Intensity-dependent Rabi model with a Kerr term: can a converged truncation be trusted?

A doublet (σz = ±1, σ₊ = σ₋† = |↑⟩⟨↓|) couples to an untruncated oscillator a. In units of a's quantum,
H = a†a + 4σz + 0.0001a†²a² + 0.55(a√(a†a) + √(a†a)a†)(σ₊ + σ₋).
Among the states that H connects to |0,↓⟩ (no quanta), the lowest level seems to settle when a few are kept. Is that plateau the sector's ground energy?

Bounds are rounded outwards (lower ones down, upper ones up). Gaps and percentages come from the printed numbers.

a√(a†a)σ₊ annihilates |0,↓⟩, and √(a†a)a†σ₊ and √(a†a)a†σ₋ alternately generate |0,↓⟩, |1,↑⟩, |2,↓⟩, |3,↑⟩, |4,↓⟩, …. In this chain d(n) = ⟨n|H|n⟩ and β(n) = ⟨n−1|H|n⟩², counting sites from 0.
|2j,↓⟩: d(2j) = 2j − 4 + 0.0001(2j)(2j−1) = 0.0004j² + 1.9998j − 4, β(2j) = 0.3025(2j)².
|2j+1,↑⟩: d(2j+1) = (2j+1) + 4 + 0.0001(2j+1)(2j) = 0.0004j² + 2.0002j + 5, β(2j+1) = 0.3025(2j+1)².
Thus d = −4, 5, −1.9998, 7.0006, 0.0012, 9.002, 2.003, 11.0042, … and β = 0, 0.3025, 1.21, 2.7225, 4.84, 7.5625, 10.89, 14.8225, ….

Cut after sites 1, 2, 3, 4, 6 and 8, the chain gives the upper bounds −4.03348651, −4.03583468, −4.03618379, −4.03623354, −4.03624525 and −4.03624583.

Further along, a flat wave of alternating sign has about this energy:
n | (d(n) + d(n+1))/2 | β(n+1) | β(n+2) | mean d minus both √β
2 | 2.5004 | 2.7225 | 4.84 | −1.35
4 | 4.5016 | 7.5625 | 10.89 | −1.55
10 | 10.51 | 36.6025 | 43.56 | −2.14
20 | 20.54 | 133.4025 | 146.41 | −3.11
40 | 40.66 | 508.5025 | 533.61 | −4.99
100 | 101.5 | 3085.8025 | 3147.21 | −10.2
200 | 204.5 | 12221.3025 | 12343.21 | −17.2
400 | 416.5 | 48642.3025 | 48885.21 | −25.2
1000 | 1100.5 | 303105.3025 | 303711.21 | −1.15

For any weight q > 0, a link can lower the energy by at most qψ(n)² + (β/q)ψ(n−1)², by a completed square. So H ≥ diag R, with R(n) = d(n) − q(n) − β(n+1)/q(n+1) and q(0) = 0. The weights q(2j) = 0.55(2j) and q(2j+1) = 0.55(2j+1) give
R(2j) = 0.0004j² + 1.9998j − 4 − 0.55(2j) − 0.55(2j+1) = 0.0004j² − 0.2002j − 4.55,
R(2j+1) = 0.0004j² + 2.0002j + 5 − 0.55(2j+1) − 0.55(2j+2) = 0.0004j² − 0.1998j + 3.35.
So the lowest energy is E ≥ R(500) = −29.6.

Now keep up to 705 sites exact. Positive Schur pivots on those sites prove each lower bound. With S = d(0) − E ≈ 21.4:
last site kept | lower (pivots) | upper (chain cut there) | gap/S | time
88 | −29.6 (tail) | −7.1 | 1.1 | 10 ms
170 | −29.6 (tail) | −13.0 | 0.78 | 20 ms
284 | −29.6 (tail) | −19.3 | 0.48 | 30 ms
413 | −29.60 (tail) | −23.79 | 0.27 | 50 ms
554 | −29.30 (tail) | −25.40 | 0.18 | 60 ms
704 | −25.4488338711 | −25.4488338707 | 1.9e-11 | 80 ms
(tail): set by the least R further out.

So the plateau is misleading: E lies at least 21.41 below −4.03624583. The last trial state peaks on site 498, |498,↓⟩, with ⟨a†a⟩ ≈ 500 and ⟨σz⟩ ≈ −0.007, where the chain cut after site 8 has ⟨a†a⟩ ≈ 0.00797 and ⟨σz⟩ ≈ −0.991 (uncertified). The first bound is short by 19% of S.